Anderson's cluster bound for the quantum Blume–Capel model on the infinite simple cubic lattice

Each site is bonded to its six nearest neighbours. For spins 1, H = Σ J SᵢᶻSⱼᶻ + Σ D (Sᵢᶻ)² − Σ h Sᵢˣ. Enclose the ground-state energy per site, e₀, for
  J = −1; D = −1; h = 3

Bounds are rounded outwards (lower ones down, upper ones up). Percentages come from the rounded numbers as printed.

The lattice contains a square, with bonds 1–2, 1–4, 2–3, 3–4. Let K be the same model on this cluster, with J = −3; D = −1; h = 3. Its couplings total ΣJ = −12, ΣD = −4, Σh = 12, which is what H has for 4 sites, counting half of each bond at a site. The lattice's symmetries reach every site and every bond, so all copies of K add up to a multiple of H. Hence e₀ is at least K's lowest level divided by that number of sites.

To avoid roots, write each coefficient as ψ times √2 for every site with Sᶻ = 0. No off-diagonal element is positive, so by Perron–Frobenius some ground state is nonnegative and has every symmetry. Up to the site permutations (1 2 3 4) and (1 3), and flipping all spins, the amplitudes (with their weights) are ψ₁ on ↑↑↑↑ (2), ψ₂ on ↑↑↑0 (16), ψ₃ on ↑↑↑↓ (8), ψ₄ on ↑↑00 (32), ψ₅ on ↑↑0↓ (32), ψ₆ on ↑↑↓↓ (4), ψ₇ on ↑0↑0 (16), ψ₈ on ↑0↑↓ (16), ψ₉ on ↑000 (64), ψ₁₀ on ↑00↓ (32), ψ₁₁ on ↑0↓0 (16), ψ₁₂ on ↑↓↑↓ (2), ψ₁₃ on 0000 (16). The weight w counts the configurations that share an amplitude, times 2 for each site with Sᶻ = 0. K is symmetric for the squared norm Σ wψ², and ⟨K⟩ = Σ wψ(Kψ)/Σ wψ². On the amplitudes, K acts as
  (Kψ)₁ = −16ψ₁ − 12ψ₂
  (Kψ)₂ = −(3/2)ψ₁ − 9ψ₂ − (3/2)ψ₃ − 6ψ₄ − 3ψ₇
  (Kψ)₃ = −3ψ₂ − 4ψ₃ − 6ψ₅ − 3ψ₈
  (Kψ)₄ = −3ψ₂ − 5ψ₄ − 3ψ₅ − 6ψ₉
  (Kψ)₅ = −(3/2)ψ₃ − 3ψ₄ − 3ψ₅ − (3/2)ψ₆ − 3ψ₁₀ − 3ψ₁₁
  (Kψ)₆ = −12ψ₅ − 4ψ₆
  (Kψ)₇ = −3ψ₂ − 2ψ₇ − 3ψ₈ − 6ψ₉
  (Kψ)₈ = −(3/2)ψ₃ − 3ψ₇ + 3ψ₈ − 6ψ₁₀ − (3/2)ψ₁₂
  (Kψ)₉ = −3ψ₄ − (3/2)ψ₇ − ψ₉ − 3ψ₁₀ − (3/2)ψ₁₁ − 3ψ₁₃
  (Kψ)₁₀ = −3ψ₅ − 3ψ₈ − 6ψ₉ + ψ₁₀
  (Kψ)₁₁ = −6ψ₅ − 6ψ₉ − 2ψ₁₁
  (Kψ)₁₂ = −12ψ₈ + 8ψ₁₂
  (Kψ)₁₃ = −12ψ₉
For any positive ψ, the lowest level is a weighted average of the entry-by-entry ratios Kψ/ψ, as the overlap of ψ with that nonnegative ground state shows. So the least ratio is a lower bound (Barta). ψ = (96, 22, 7, 7, 4, 4, 6, 2, 3, 2, 3, 1, 2) gives Kψ = (−1800, −825/2, −124, −131, −129/2, −64, −102, −36, −99/2, −34, −48, −16, −36), so e₀ ≥ (−75/4)/4 = −75/16 = −4.6875.

For an upper bound, give every site the unnormalized amplitudes (9, 2√2, 1) on ↑, 0, ↓, with ⟨Sᶻ⟩ = 8/9, ⟨(Sᶻ)²⟩ = 41/45 and ⟨Sˣ⟩ = 4/9. With 3 bonds per site, e₀ ≤ −3·(8/9)·(8/9) − 41/45 − 3·(4/9) = −623/135 ≤ −4.6148.

Hence −4.6875 ≤ e₀ ≤ −4.6148, a gap of 1.8% of the trial energy's depth below the spectrum's mean (at −2/3).